Relaxation rate of a kinetically constrained spin chain

In equilibrium the sites of an infinite chain independently hold 0 or 1, with probabilities 1/4 and 3/4. Site i is redrawn at rate 1 in the surroundings 0·11, 1·01, 1·10, 1·11 (the dot is site i), and is frozen otherwise. Bound the generator's gap Δ.

All bounds are rounded outwards (lower ones down, upper ones up). The percentage width comes from the printed bounds, as does the percentage after “at least”, which is rounded down.

Minus the generator is H = Σhᵢ, where hᵢ = g(1 − average over site i), and the rate g depends on the context, which is written with a dot for that site. A site with 11 on its right is always mobile, so that string can spread to free any site, and only constants are invariant.

On 2 free sites (in parentheses) between fixed ones, the nonzero blocks of H are
0(00,01,10,11)11 (and 1 more with this spectrum): [[3,−3,0,0], [−1,4,0,−3], [0,0,3,−3], [0,−1,−1,2]]/4, eigenvalues 0, 1/2, 1, 3/2
0(01,10,11)10 (and 1 more with this spectrum): [[3,0,−3], [0,3,−3], [−1,−1,2]]/4, eigenvalues 0, 3/4, 5/4
0(10,11)01 (and 1 more with this spectrum): [[3,−3], [−1,1]]/4, eigenvalues 0, 1
1(00,01,10,11)11: [[6,−3,−3,0], [−1,4,0,−3], [−1,0,4,−3], [0,−1,−1,2]]/4, eigenvalues 0, 1 (×2), 2

On 3 free sites, the slowest blocks of H are
0(000,001,010,011,100,101,110,111)11: [[3,−3,0,0,0,0,0,0], [−1,4,0,−3,0,0,0,0], [0,0,3,−3,0,0,0,0], [0,−1,−1,5,0,0,0,−3], [0,0,0,0,6,−3,−3,0], [0,0,0,0,−1,4,0,−3], [0,0,0,0,−1,0,4,−3], [0,0,0,−1,0,−1,−1,3]]/4, characteristic polynomial x(x − 1)²(256x⁵ − 1536x⁴ + 3392x³ − 3360x² + 1449x − 216), eigenvalues 0, 0.323, 0.566, 1 (×2), 1.23, …
0(001,010,011,100,101,110,111)10: [[3,0,−3,0,0,0,0], [0,3,−3,0,0,0,0], [−1,−1,5,0,0,0,−3], [0,0,0,3,0,−3,0], [0,0,0,0,3,0,−3], [0,0,0,−1,0,4,−3], [0,0,−1,0,−1,−1,3]]/4, characteristic polynomial x(4x − 3)(1024x⁵ − 5376x⁴ + 10496x³ − 9408x² + 3828x − 567), eigenvalues 0, 0.373, 0.534, 3/4, 1.03, …
1(001,010,011,101,110,111)01: [[3,0,0,−3,0,0], [0,6,−3,0,−3,0], [0,−1,4,0,0,−3], [−1,0,0,4,0,−3], [0,−1,0,0,4,−3], [0,0,−1,−1,−1,3]]/4, characteristic polynomial x(x − 1)²(2x − 3)(16x² − 40x + 15), eigenvalues 0, (5 − √10)/4, 1 (×2), 3/2, (5 + √10)/4

Upper bounds. A test function Σₓe^(ikx)uₓ gives Δ ≤ f/S, its Dirichlet form over its variance, per site. Below, [w] is 1 where the string w occurs and 0 elsewhere. For u = [000000] at k = 0, f sums probability × rate × |change|² over one direction of each move that contributes: 00000(1→0)11 27/65536 × 1/4 × 1. S is the Fourier sum of the covariances at all distances, and both come from unrounded values. The best few distinct bounds from each length of string, with k the best multiple of π/2 or π/3 for each u:
u | mean | covariance at distance 0, 1, … | k | S | f | Δ ≤
[0] | 1/4 | 3/16 | 0 | 3/16 | 81/512 | 27/32
[00] | 1/16 | 15/256, 3/256 | 0 | 21/256 | 27/512 | 9/14
[01] | 3/16 | 39/256, −9/256 | π | 57/256 | 27/128 | 18/19
[000] | 1/64 | 63/4096, 15/4096, 3/4096 | 0 | 99/4096 | 27/4096 | 3/11
[101] | 9/64 | 495/4096, −81/4096, 27/4096 | π | 711/4096 | 621/4096 | 69/79
[0000] | 1/256 | 255/65536, 63/65536, 15/65536, 3/65536 | 0 | 417/65536 | 27/16384 | 36/139
[00000] | 1/1024 | 0.000976, 0.000243, 0.0000601, 0.0000143, … | 0 | 1695/1048576 | 27/65536 | 144/565
[000000] | 1/4096 | 0.000244, 0.0000610, 0.0000152, 3.76×10⁻⁶, … | 0 | 6813/16777216 | 27/262144 | 192/757
Optimizing u on 2, 3, 7, 9 sites (2, 4, 64, 256 parameters, 0.4 s) gives Δ ≤ 0.631, 0.264, 0.160, 0.148 at k = 0.

Lower bounds. Let εₘ be the least nonzero level of m consecutive terms with the worst fixed boundary. Terms more than 2 apart commute, so their products are ≥ 0, and ‖h‖ ≤ 1. Squaring the block and adding its translates, as Knabe did, then gives Δ ≥ (mεₘ − 2²)/(m − 2), which no length below makes positive. More flexibly, a semidefinite program makes Σᵢⱼhᵢhⱼ/(m − |i − j|) − γΣhᵢ/m + Y⊗1 − 1⊗Y ≥ 0 on the block, where Y acts on the excited states of m − 1 terms, within each class of strings that they connect. Over all translates Y cancels and only distant products are missing, so H² ≥ γH and Δ ≥ γ.
m | largest matrix | εₘ ≥ | that boundary | unknowns in Y | γ | seconds
3 | 8 | 0.3232 | 0…11 | 26 | 0.00273 | 0.06
4 | 16 | 0.2448 | 0…11 | 133 | 0.0956 | 0.1
5 | 32 | 0.2055 | 0…11 | 585 | 0.115 | 0.3
6 | 64 | 0.1828 | 0…11 | 2455 | 0.119 | 4
7 | 128 | 0.1685 | 0…11 | – | not run | 0.04
8 | 256 | 0.1589 | 0…11 | – | not run | 0.2

What mattered at m = 5. Each version of that inequality is limited by a worst block state (uncertified), whose products at distance 0, 1, … add up to about the best γ, in units of its energy. With Y = 0 it has 18, 32, 29, 12, 9% of its energy on successive terms, whereas Y forces equal shares.
version | % of its energy in the leading contexts | products by distance | γ
Y = 0 | 0·11: 80, 1·11: 15, 1·01: 4, 1·10: 1 | 1.000, −0.526, −0.601, 0.022, 0.001 | none
no products beyond distance 2 | 0·11: 80, 1·11: 9, 1·01: 8, 1·10: 3 | 1.0000, −0.5189, −0.4389 | 0.0422
full | 0·11: 88, 1·01: 5, 1·11: 5, 1·10: 2 | 1.000, −0.570, −0.343, 0.023, 0.005 | 0.115

So 0.119 ≤ Δ ≤ 0.148, a width of 20% of the upper bound. The level ε₈ exceeds Δ by at least 7.3%.